Hydrogen near a hard wall

Let r₁ and r₂ be the distances from z = −1 and z = 1 on the axis. An electron is kept to z > 0, with ψ = 0 on the boundary and H = −½∇² − 1/r₂, in atomic units. Enclose E, the lowest level with L_z = 1, in the 3D continuum.

Bounds are rounded outwards (lower ones down, upper ones up), as are the least and greatest ratios before they are added. Gaps come from the printed numbers.

Removing the wall gives E ≥ −1/8. Moving it up to the nucleus instead gives E ≤ −1/18.

With ξ, η = (r₁ ± r₂)/2 and ψ = (x + iy) f(ξ)g(η), 2r₁r₂(H − ε)ψ/ψ = α(ξ) + β(η), where
  αf = (1 − ξ²)f″ − 4ξf′ − (2εξ² + 2ξ)f,
  βg = (η² − 1)g″ + 4ηg′ + (2εη² − 2η)g.
For positive f and g that vanish at the wall, min α + min β ≥ 0 proves E ≥ ε, and max α + max β ≤ 0 proves E ≤ ε, since (H − ε)ψ/ψ then has one sign (Barta). Write ε = −p²/2. Put t = (ξ − 1)/(ξ + 1) in f and η = 1 − t in g, with derivatives in t from now on. The form f = e^(−pξ)(ξ + 1)^σ u(t), with σ = 1/p − 2, keeps α bounded. When a quotient's numerator and denominator are expanded in t^j(1 − t)^(n − j), it is a weighted mean of the ratios of their coefficients.

At p = 0.369:
  136161αu = −(136161t − 272322t² + 136161t³)u″ − (272322 − 279939.636t − 193356t²)u′ − (246164.546079 + 165322t)u,
  u = 8 + 3t,
  α = (−2786282.368632 − 1221250.730237t + 84102t²)/[136161(8 + 3t)],
  with ratios −2786282.368632/1089288 ≈ −2.558, −6793815.467501/2587059 ≈ −2.626, −3923431.098869/1497771 ≈ −2.620.
  βg = −(2t − t²)g″ − (4 − 4t)g′ − (2.136161 − 2.272322t + 0.136161t²)g, and a finite β needs g″(1) = 0,
  g = (1 − t)(34 − 7t + 3t² − t³ + t⁴) = 34 − 41t + 10t² − 4t³ + 2t⁴ − t⁵,
  β = (91.370526 − 27.787925t + 49.055789t² − 66.093746t³ + 35.183034t⁴ + 2.408483t⁵ − 0.136161t⁶)/(34 − 7t + 3t² − t³ + t⁴),
  with ratios 91.370526/34 ≈ 2.687, 520.435231/197 ≈ 2.642, 1280.674054/478 ≈ 2.679, 1679.66068/621 ≈ 2.705, 1223.91517/456 ≈ 2.684, 480/180 ≈ 2.667, 84/30 ≈ 2.800.
Since −2.63 + 2.64 > 0, E ≥ −0.06809.

At p = 0.365:
  21316αu = −(21316t − 42632t² + 21316t³)u″ − (42632 − 42217.36t − 31536t²)u′ − (40206.8159 + 27432t)u,
  u = 7 + 3t,
  α = (−409343.7113 − 185992.3677t + 12312t²)/[21316(7 + 3t)],
  with ratios −409343.7113/149212 ≈ −2.743, −1004679.7903/362372 ≈ −2.773, −583024.079/213160 ≈ −2.735.
  βg = −(2t − t²)g″ − (4 − 4t)g′ − (2.133225 − 2.26645t + 0.133225t²)g,
  g = (1 − t)(25 − 5t + t² + 2t³ − 2t⁴ + t⁵) = 25 − 30t + 6t² + t³ − 4t⁴ + 3t⁵ − t⁶,
  β = (66.669375 − 4.672625t − 52.7961t² + 140.666125t³ − 141.333875t⁴ + 47.067425t⁵ + 2.5329t⁶ − 0.133225t⁷)/(25 − 5t + t² + 2t³ − 2t⁴ + t⁵),
  with ratios 66.669375/25 ≈ 2.667, 462.013/170 ≈ 2.718, 1319.225025/496 ≈ 2.660, 2140.024375/807 ≈ 2.652, 2133.34525/791 ≈ 2.697, 1269.06905/467 ≈ 2.717, 410/154 ≈ 2.662, 58/22 ≈ 2.636.
Since −2.73 + 2.72 < 0, E ≤ −0.06661.

Polynomials fitted to flatten α and β do better, and are checked exactly. Numerical solutions guide the fits and each ε. The ranges are taken at ε ≈ E, and gaps are relative to the free level's binding 1/8.
degree | range of α | range of β | lower | upper | relative gap | seconds
2 | 2.6e-4 | 2.1 | −0.079 | −0.053 | 0.21 | 0.1
3 | 1.0e-5 | 0.45 | −0.0686 | −0.0635 | 0.041 | 0.1
4 | 1.1e-6 | 0.15 | −0.0682 | −0.0665 | 0.014 | 0.1
6 | 2.2e-8 | 0.0068 | −0.067409 | −0.067331 | 6.2e-4 | 0.1
8 | 9.4e-10 | 3.0e-4 | −0.0673730 | −0.0673695 | 2.8e-5 | 0.1
11 | 1.6e-11 | 2.5e-6 | −0.067371278 | −0.067371249 | 2.3e-7 | 0.2
α and β approach the separation constants −2.680 and 2.680 (uncertified).

Varying the nucleus's z:
nucleus's z | lower | upper
0.7 | −0.06322 | −0.06321
0.9 | −0.06593 | −0.06592
1 | −0.06738 | −0.06737
1.4 | −0.07379 | −0.07378